Quantum Max Cut on an elongated triangular cupola, with weights

On 15 qubits, hᵢⱼ = (1 − SWAPᵢⱼ)/2 projects on a singlet. Bound the top eigenvalue λ of Σ w hᵢⱼ over the 27 edges:
w = 3 on 1–2, 1–13, 2–13, 3–4, 3–14, 4–14, 5–6, 5–15, 6–15
w = 2 on 7–12, 8–9, 10–11
w = 1 on 1–6, 1–7, 2–3, 2–8, 3–9, 4–5, 4–10, 5–11, 6–12, 7–8, 9–10, 11–12, 13–14, 13–15, 14–15

Bounds are rounded outwards (lower ones down, upper ones up). Percentages come from the printed bounds, and the share of λ that the matching achieves is rounded down.

Any state's score bounds λ from below. A maximum cut, {1,3,5,8,10,12,14,15} | {2,4,6,7,9,11,13}, misses 2–13, 3–14, 5–15, 14–15, and scores 38/2 as a product state. Singlets on the matching 1–13, 3–14, 4–5, 6–15, 7–12, 8–9, 10–11 leave 1/4 on the other edges, and score 16 + 32/4 = 24.

From above, a star of d edges has Σh ≤ (d+1)/2, so the positive parts of 2⟨h⟩ − 1 form a fractional matching. Its dual, yᵢ + yⱼ ≥ w with y = 2 on {8,12}, 3/2 on {1…6,13,14,15} and 1 on {10,11} (0 elsewhere), gives λ ≤ (48 + 19.5)/2 = 33.75.

Squares of Hermitian operators are nonnegative, and expand by h² = h and {hᵢⱼ, hᵢₖ} = (hᵢⱼ + hᵢₖ − hⱼₖ)/2. Images are under the 6 symmetries generated by (1 2)(3 6)(4 5)(7 8)(9 12)(10 11)(14 15) and (1 3 5)(2 4 6)(7 9 11)(8 10 12)(13 14 15).
  (5 − h₁,₂ − 3h₁,₆ − 2(h₁,₇ + h₁,₁₃))² = 25 − 5.5h₁,₂ − 13.5h₁,₆ − 10(h₁,₇ + h₁,₁₃) − 1.5h₂,₆ − (h₂,₇ + h₂,₁₃) − 3(h₆,₇ + h₆,₁₃) − 2h₇,₁₃, weight 5, 6 images
  (10 − 4h₁,₇ − 3h₇,₈ − 7h₇,₁₂)² = 100 − 44h₁,₇ − 34.5h₇,₈ − 66.5h₇,₁₂ − 6h₁,₈ − 14h₁,₁₂ − 10.5h₈,₁₂, weight 2, 6 images
  (3 − 2(h₁,₂ + h₁,₁₃ + h₂,₁₃))² = 9 − 6(h₁,₂ + h₁,₁₃ + h₂,₁₃), weight 60, 3 images
  (3 − 2(h₁₃,₁₄ + h₁₃,₁₅ + h₁₄,₁₅))² = 9 − 6(h₁₃,₁₄ + h₁₃,₁₅ + h₁₄,₁₅), weight 23
The weighted sum is ≥ 0, with constant 6×5×25 + 6×2×100 + 3×60×9 + 23×9 = 3777. Dropping non-edges, each coefficient of −h should reach 138w:
  1–2, 3–4, 5–6: 2×5×5.5 + 60×6 = 415
  1–6, 2–3, 4–5: 2×5×13.5 = 135, short by 3 each
  1–7, 2–8, 3–9, 4–10, 5–11, 6–12: 5×10 + 2×44 = 138
  1–13, 2–13, 3–14, 4–14, 5–15, 6–15: 5×10 + 5×1 + 60×6 = 415
  7–8, 9–10, 11–12: 2×2×34.5 = 138
  7–12, 8–9, 10–11: 2×2×66.5 = 266, short by 10 each
  13–14, 13–15, 14–15: 23×6 = 138
Since h ≤ 1, λ ≤ (3777 + 39)/138 < 27.6522.

Diagonalization certifies 25.5591 ≤ λ ≤ 25.5592. Measured from the lower end, the stars are 32% off and these squares 8.2%. At level k of a hierarchy, a semidefinite program finds the best sum of squares of degree-k polynomials in Paulis or swaps:
  Pauli level 1 (21 moments): λ ≤ 36.3569, 42% off
  swap level 1 (735 moments, 0.3 s): λ ≤ 26.6725, 4.4% off
  Pauli level 2 (735 moments, 1 s): λ ≤ 26.2124, 2.6% off

Uncertified ⟨h⟩ at swap level 1 (in brackets, one of several top eigenstates, symmetrized), for one edge of each symmetry class: 0.43 (0.42) on 1–2, 0.67 (0.61) on 1–6, 0.57 (0.50) on 1–7, 0.53 (0.52) on 1–13, 0.48 (0.42) on 7–8, 0.82 (0.86) on 7–12, 0.49 (0.40) on 13–14. The relaxation puts 31.825 on the 105 pairs within {1…15}, where a total spin ≥ 1/2 allows (15 − 1)(15 + 3)/8 = 31.5. That constraint alone gives 26.5865, closing 8% of the gap.

Total spin 15/2 scores 0. For each lower total spin S, the top eigenvalue, and its bound from swap level 1 with ⟨hS²⟩ = S(S+1)⟨h⟩ imposed:
  S = 13/2, irrep [14,1], dimension 15 − 1 = 14: x/2 ≈ 6.096, where x² − 19x + 83 = 0; bound 6.692
  S = 11/2, irrep [13,2], dimension 105 − 15 = 90: 11.807; bound 12.774
  S = 9/2, irrep [12,3], dimension 455 − 105 = 350: 16.608; bound 17.526
  S = 7/2, irrep [11,4], dimension 1365 − 455 = 910: 19.924; bound 21.310
  S = 5/2, irrep [10,5], dimension 3003 − 1365 = 1638: 22.694; bound 24.050
  S = 3/2, irrep [9,6], dimension 5005 − 3003 = 2002: 24.481; bound 25.731
  S = 1/2, irrep [8,7], dimension 6435 − 5005 = 1430: 25.559; bound 26.585
Only S = 1/2 and 3/2 have bounds reaching λ.

By the printed squares alone, the matching achieves 24/27.6522 ≥ 86.7% of λ.